Inner projections for two particles on a 3-sphere, with Rydberg-dressed repulsion

Two spin-½ fermions on the surface of a 3-sphere in ℝ⁴ have H = −½(∇₁² + ∇₂²) + V, with V = 30/(1 + r⁶) along the chord r, for unit radius. E is the second level of symmetry ¹S, whose states are functions of r alone.

Bounds are rounded outwards (lower ones down, upper ones up). Gaps come from the printed numbers.

Write the state as f(r) times the free state with orbital momenta 0 and 0. On f, H = K + V, and means ⟨…⟩ have the weight r²(4 − r²)^(1/2) on [0, 2]. Here Krᵏ = ¼k(k + 4) rᵏ − k(k + 1) rᵏ⁻², so Kr² = −6 + 3r², Kr³ = −12r + (21/4)r³ and Kr⁴ = −20r² + 8r⁴. Its levels are 0, 3, 8, 15, 24, … ⟨Krᵏ⟩ = 0 and ⟨r⟩ = μ = (64/15)/π ≈ 1.358122 give ⟨r²⟩ = 2, ⟨r³⟩ = (16/7)μ, ⟨r⁴⟩ = 5, ⟨r⁵⟩ = (128/21)μ, ⟨r⁶⟩ = 14, ⟨r⁷⟩ = (4096/231)μ, ⟨r⁸⟩ = 42, ⟨r⁹⟩ = (163840/3003)μ, ⟨r¹⁰⟩ = 132, ⟨r¹¹⟩ = (524288/3003)μ, ⟨r¹²⟩ = 429, ⟨r¹³⟩ = (4194304/7293)μ and ⟨r¹⁴⟩ = 1430.

Schwarz's inequality gives V ≥ |g⟩⟨g|/⟨g²/V⟩ for any g. Choosing g = (K − ε)f makes this weaker repulsion solvable: it lifts as many of K's levels above ε as the quadratic form G = ⟨fg⟩ + ⟨g²/V⟩ has negative directions. Try f = 1 − (1/2)r², with Kf = 3 − (3/2)r² and 1/V = (1 + r⁶)/30:
⟨f²⟩ = ⟨1 − r² + (1/4)r⁴⟩ = 1 − 2 + 5/4 = 1/4
⟨(1 + r⁶)f²⟩ = ⟨1 − r² + (1/4)r⁴ + r⁶ − r⁸ + (1/4)r¹⁰⟩ = 21/4.
So G = (7/40)(ε − 3)² − (1/4)(ε − 3), negative from 3.000 to 4.429. Hence E ≥ 4.428.

At ε = 9.151, two of three levels must be lifted:
f = 1 − 1.4017r² + 0.68411r³ − 0.042516r⁴
g ≈ −0.7408 − 8.20932r + 9.47218r² − 2.66871r³ + 0.0489359r⁴ (used unrounded)
⟨fg⟩ ≈ −0.2791
⟨g²/V⟩ ≈ 0.1586;
f = 1 − 11.58r² + 19.617r³ − 7.5422r⁴
g = 60.329 − 235.404r + 222.07258r² − 76.525917r³ + 8.6810722r⁴
⟨fg⟩ ≈ −20.1301
⟨g²/V⟩ ≈ 20.1278.
G ≈ [[−0.1205, −0.000113], [−0.000113, −0.0023]] is negative definite, so E ≥ 9.151. Bazley's projection on 2, 3, 4, 8 and 16 of K's eigenfunctions gives 8.000, 8.524, 9.108, 9.23415 and 9.234544212.

Building f from the first n of 1, r², r³, …, with Rayleigh–Ritz in the same, encloses E. Gaps are relative to V's shift of this level, about 6.23.
n | lower | upper | gap | time
3 | 7.99 | 10.81 | 45% | 10 ms
4 | 9.15 | 9.29 | 2.2% | 30 ms
6 | 9.2303 | 9.2355 | 0.083% | 20 ms
8 | 9.23400 | 9.23459 | 0.0095% | 30 ms
12 | 9.234530 | 9.234545 | 0.00024% | 70 ms
16 | 9.23454390 | 9.23454427 | 5.9×10⁻⁶% | 0.12 s
24 | 9.23454425506 | 9.23454425521 | 2.4×10⁻⁹% | 0.32 s
So 9.23454425506 ≤ E ≤ 9.23454425521.